Necessary and sufficient conditions for the finite-range well ln²(r)/r to bind

In the continuum in three dimensions, H = −∇² − g v(r) (ħ = 1, mass ½), with v(r) = ln²(r)/r for r < 1 and v = 0 beyond. For angular momenta ℓ = 0, 1, 3, 5, 6, 7 and 12, bound the coupling at which the first bound state appears.

Bounds and their coefficients are rounded outwards (lower bounds down, sufficient couplings up). The table of lower bounds and the errors come from the printed numbers.

With t = ln r and λ = ℓ + ½, a sector binds exactly when some w(t), which stands for √r times the radial function, has ∫(w′² + λ²w²) dt < g∫q w² dt, where q = r²v. Hölder's inequality and the sharp Sobolev inequality on the line then require g^p I(p) ≥ C(2λ)^(2p−1), with I(p) = ∫q^p dt and C = p^p Γ(p)²/((p − 1)^(p−1) Γ(2p)) (Glaser–Martin–Grosse–Thirring). p = 1 is Bargmann's condition.

I(1) = ∫₀¹ ln²(r) dr = 2, so g ≥ λ
I(5/4) ≈ 1.52192, so g ≥ 1.8426λ^(6/5)
I(3/2) ≈ 1.18519, so g ≥ 2.2802λ^(4/3)
I(2) = ∫₀¹ [r ln⁴(r)] dr = 3/4 = 0.75, so g ≥ 8λ^(3/2)/3
I(3) = ∫₀¹ [r² ln⁶(r)] dr = 80/243 ≈ 0.329218, so g ≥ 2.7965λ^(5/3)
I(4) = ∫₀¹ [r³ ln⁸(r)] dr = 315/2048 ≈ 0.153809, so g ≥ 2.7399λ^(7/4)
I(6) = ∫₀¹ [r⁵ ln¹²(r)] dr = 1925/52488 ≈ 0.0366750, so g ≥ 2.5884λ^(11/6)
p → ∞ is Hardy's bound. q peaks at r ≈ 0.135, where dq/dr = ln²(r) + 2 ln r vanishes, and q ≤ 0.54135 gives g ≥ 1.8472λ².

The resulting lower bounds on g are:
ℓ | p = 1 | 5/4 | 3/2 | 2 | 3 | 4 | 6 | ∞
0 | 0.500 | 0.802 | 0.904 | 0.942 | 0.880 | 0.814 | 0.726 | 0.461
1 | 1.50 | 2.99 | 3.91 | 4.89 | 5.49 | 5.570 | 5.44 | 4.15
3 | 3.50 | 8.28 | 12.1 | 17.4 | 22.5 | 24.5 | 25.73 | 22.6
5 | 5.50 | 14.2 | 22.1 | 34.3 | 47.9 | 54.1 | 58.9 | 55.8
6 | 6.50 | 17.4 | 27.6 | 44.1 | 63.3 | 72.4 | 80.0 | 78.0
7 | 7.50 | 20.6 | 33.4 | 54.7 | 80.3 | 93.1 | 104.0 | 103.9
12 | 12.5 | 38.1 | 66.1 | 117 | 188 | 227 | 265 | 288

As v never rises, the s wave also needs √g ∫√v dr ≥ π/2 (Calogero–Cohn), and ∫√v dr ≈ 4.00000 gives g ≥ 0.154.

Any trial w gives a sufficient coupling, the left side's integral over the right's. Calogero's has a kink at r = R, and the Sobolev optimizers are smooth.
ℓ = 0: √min(r/R, R/r) with R = 0.1 gives 1/0.81216, or 1.232. sech(ln(r/0.082)/2) gives (4/3)/1.38447, or 0.9631.
ℓ = 1: min(r/R, R/r)^(3/2) with R = 0.12 gives 3/0.34250, or 8.76. sech³(ln(r/0.1)/2) gives (192/35)/0.974462, or 5.630.
ℓ = 3: min(r/R, R/r)^(7/2) with R = 0.13 gives 7/0.15309, or 45.8. sech⁸(7 ln(r/0.12)/16) gives (229376/12155)/0.725078, or 26.027.
ℓ = 5: min(r/R, R/r)^(11/2) with R = 0.13 gives 11/0.097996, or 112.3. sech⁸(11 ln(r/0.13)/16) gives (32768/1105)/0.484093, or 61.26.
ℓ = 6: min(r/R, R/r)^(13/2) with R = 0.13 gives 13/0.083013, or 156.7. sech⁸(13 ln(r/0.13)/16) gives (32768/935)/0.413664, or 84.73.
ℓ = 7: min(r/R, R/r)^(15/2) with R = 0.13 gives 15/0.071996, or 209. sech⁸(15 ln(r/0.13)/16) gives (98304/2431)/0.360718, or 112.2.
ℓ = 12: min(r/R, R/r)^(25/2) with R = 0.13 gives 25/0.043257, or 578. sech⁸(25 ln(r/0.13)/16) gives (163840/2431)/0.218996, or 307.8.

A validated node count gives the true thresholds, and relative errors are measured from the middle of its interval. The table has them for the better upper bound and for the best finite p above. Its last columns share out the latter's loss, unless that is negligible, between the two inequalities, in the true state (uncertified).
ℓ | between | upper bound's error | p | its error | Hölder's share | Sobolev's
0 | 0.95903 and 0.95904 | 0.42% | 2 | 1.8% | 82% | 18%
1 | 5.6107 and 5.6108 | 0.34% | 4 | 0.73% | 72% | 28%
3 | 25.9447 and 25.9448 | 0.32% | 6 | 0.83% | 60% | 40%
5 | 61.045 and 61.046 | 0.35% | 6 | 3.5% | 54% | 46%
6 | 84.137 and 84.138 | 0.70% | 6 | 4.9% | 53% | 47%
7 | 110.92 and 110.93 | 1.1% | 6 | 6.2% | 53% | 47%
12 | 300.26 and 300.27 | 2.5% | 6 | 12% | 53% | 47%